Building a superpotential for a potential that changes its power in four dimensions, one function at a time

In the continuum in four dimensions, H = −∇² + V(r) (ħ = 1, mass ½), with V(r) = 4r⁴/(1 + r²). Bound the lowest level E with ℓ = 0 and with ℓ = 2 by factorizing H. Errors are relative to the kinetic energy.

Bounds are rounded outwards (lower ones down, upper ones up). Errors come from the printed numbers, unless stated otherwise; those marked "under" are worst cases, rounded up.

For ℓ = 0 and any φ(r), let A = d/dr − 3/(2r) + φ. On reduced radial functions H = A†A + L, where L = V + φ′ + 3φ/r − φ², so E ≥ inf L (Barta), as A†A ≥ 0. If the solution of Au = 0 has a finite norm and energy, it gives the upper bound ⟨L⟩. Maximizing inf L is a convex problem. Of 33 candidate terms, each step adds the one that does best and can be rounded and proved in interval arithmetic, with near ties going to the shorter formula. A few of the others, picked by rank, are compared with it, using unrounded and uncertified optima. The tables give each step's bounds, L at a few radii, and the time to round and prove the lower bound. Errors are measured from the middle of the node count's interval.

1. Alone, r leaves an error of 6.9%. Using r/√(25 + r²) instead would make it 1.3 times as large, and using r/(25 + r²) instead would make it 1.7 times as large. With φ = 1.8r, L = 7.2 − 3.24r² + 4r⁴/(1 + r²) ≥ 5.92, tightest at r ≈ 1.1. Here u = r^(3/2) exp(−0.9r²).
2. Adding r/(1 + r²) removes 94% of the error. That gain would be 99.7% as large with r e^(−r²), under 1% with e^(−r) and under 1% with a constant. With φ = 1.97r − 0.432r/(1 + r²), L = 7.88 − 3.8809r² − 1.728/(1 + r²) + 1.70208r²/(1 + r²) + 4r⁴/(1 + r²) + 0.677376r²/(1 + r²)² ≥ 6.15, tightest at r ≈ 0 and 1.2. Here u = r^(3/2) (1 + r²)^(0.216) exp(−0.985r²).
3. Adding r e^(−2r) removes 85% of the error. That gain would be 94% as large with r/(0.25 + r²), 77% with a constant and 68% with 1/r. With φ = 1.996r − 0.52r/(1 + r²) + 0.1287r e^(−2r), L = 7.984 − 3.984016r² − 2.08/(1 + r²) + 2.07584r²/(1 + r²) + 4r⁴/(1 + r²) + 0.7696r²/(1 + r²)² + 0.5148e^(−2r) − 0.2574r e^(−2r) − 0.5137704r²e^(−2r) + 0.133848r²e^(−2r)/(1 + r²) − 0.01656369r²e^(−4r) ≥ 6.1635, tightest at r ≈ 0.64 and 1.3.
4. Adding r e^(−r) removes 64% of the error. That gain would be 78% as large with r/(0.04 + r²). With φ = 1.9956r − 0.43r/(1 + r²) + 0.121r e^(−2r) − 0.1193r e^(−r), φ′ = 1.9956 + 0.43(1 + r)(r − 1)/(1 + r²)² + 0.121(1 − 2r)e^(−2r) + 0.1193(r − 1)e^(−r) and L ≥ 6.16501, tightest at r ≈ 0.55 and 1.1.
5. Adding r e^(−r²) removes 85% of the error. That gain would be 79% as large with r/√(0.25 + r²). With φ = 1.991r − 0.347r/(1 + r²) + 0.1284r e^(−2r) − 0.20555r e^(−r) − 0.0168r e^(−r²), φ′ = 1.991 + 0.347(1 + r)(r − 1)/(1 + r²)² + 0.1284(1 − 2r)e^(−2r) + 0.20555(r − 1)e^(−r) + 0.0168(2r² − 1)e^(−r²) and L ≥ 6.16574, tightest at r ≈ 0.46, 0.97 and 1.6.

A validated node count gives 6.16586406 < E < 6.16586408, with a kinetic energy near 3.58.
step | lower | error | upper | error | L(0.2) | L(0.63) | L(0.97) | L(1.4) | L(2) | time
1 | 5.92 | 6.9% | 6.1708 | 0.14% | 7.08 | 6.37 | 5.98 | 6.04 | 7.04 | 9 ms
2 | 6.15 | 0.44% | 6.165892 | 0.00078% | 6.160 | 6.175 | 6.157 | 6.160 | 6.281 | 40 ms
3 | 6.1635 | 0.066% | 6.1658658 | 0.000048% | 6.2390 | 6.1636 | 6.1644 | 6.1641 | 6.1800 | 80 ms
4 | 6.16501 | 0.024% | 6.16586421 | 3.9×10⁻⁶% | 6.1893 | 6.16523 | 6.16524 | 6.16596 | 6.16944 | 0.1 s
5 | 6.16574 | 0.0035% | 6.165864075 | under 5×10⁻⁷% | 6.17106 | 6.16588 | 6.16575 | 6.16582 | 6.16641 | 0.2 s

Refitting without one term multiplies the final unrounded error by 2000 (r), 49 (r/(1 + r²)), 72 (r e^(−2r)), 16 (r e^(−r)) and 7.4 (r e^(−r²)). At step 4 the dual optimum (uncertified), the lowest-energy distribution that these terms can't rule out, puts probabilities 0.301, 0.689 and 0.010 at r ≈ 0.526, 1.17 and 3.01. Its ⟨r⟩ ≈ 0.995 and ⟨V⟩ ≈ 2.58 compare with the true 0.996 and 2.58.

For ℓ = 2, L = V + φ′ + 7φ/r − φ².

1. Alone, r leaves an error of 2.0%. Using r/√(25 + r²) instead would make it 2.0 times as large, and using r/(25 + r²) instead would make it 3.0 times as large. With φ = 1.9r, L = 15.2 − 3.61r² + 4r⁴/(1 + r²) ≥ 13.3, tightest at r ≈ 1.5. Here u = r^(7/2) exp(−0.95r²).
2. Adding r/(1 + r²) removes 93% of the error. That gain would be 83% as large with r e^(−r²). With φ = 1.988r − 0.307r/(1 + r²), L = 15.904 − 3.952144r² − 2.456/(1 + r²) + 1.220632r²/(1 + r²) + 4r⁴/(1 + r²) + 0.519751r²/(1 + r²)² ≥ 13.442, tightest at r ≈ 1.5. Here u = r^(7/2) (1 + r²)^(0.1535) exp(−0.994r²).
3. Adding r e^(−2r) removes 97% of the error. That gain would be 96% as large with r/(0.25 + r²). With φ = 1.99996r − 0.3603r/(1 + r²) + 0.0829r e^(−2r), L = 15.99968 − 3.9998400016r² − 2.8824/(1 + r²) + 1.441171176r²/(1 + r²) + 4r⁴/(1 + r²) + 0.59078391r²/(1 + r²)² + 0.6632e^(−2r) − 0.1658r e^(−2r) − 0.331593368r²e^(−2r) + 0.05973774r²e^(−2r)/(1 + r²) − 0.00687241r²e^(−4r) ≥ 13.453, tightest at r ≈ 0.82 and 1.5.

A validated node count gives 13.45332809 < E < 13.45332810, with a kinetic energy near 7.58.
step | lower | error | upper | error | L(0.6) | L(1) | L(1.4) | L(1.8) | L(2) | time
1 | 13.3 | 2.0% | 13.4557 | 0.031% | 14.28 | 13.59 | 13.32 | 13.41 | 13.56 | 8 ms
2 | 13.442 | 0.15% | 13.453339 | 0.00014% | 13.481 | 13.464 | 13.444 | 13.450 | 13.464 | 40 ms
3 | 13.453 | 0.0043% | 13.453328119 | under 4×10⁻⁷% | 13.45635 | 13.45328 | 13.45306 | 13.45337 | 13.45395 | 0.1 s

At step 3 the dual optimum (uncertified), the lowest-energy distribution that these terms can't rule out, puts probabilities 0.186, 0.811 and 0.003 at r ≈ 0.811, 1.52 and 6.04. Its ⟨r⟩ ≈ 1.40 and ⟨V⟩ ≈ 5.85 compare with the true 1.41 and 5.87.

These factorizations alone put the excitation energy between 7.28713 and 7.28759.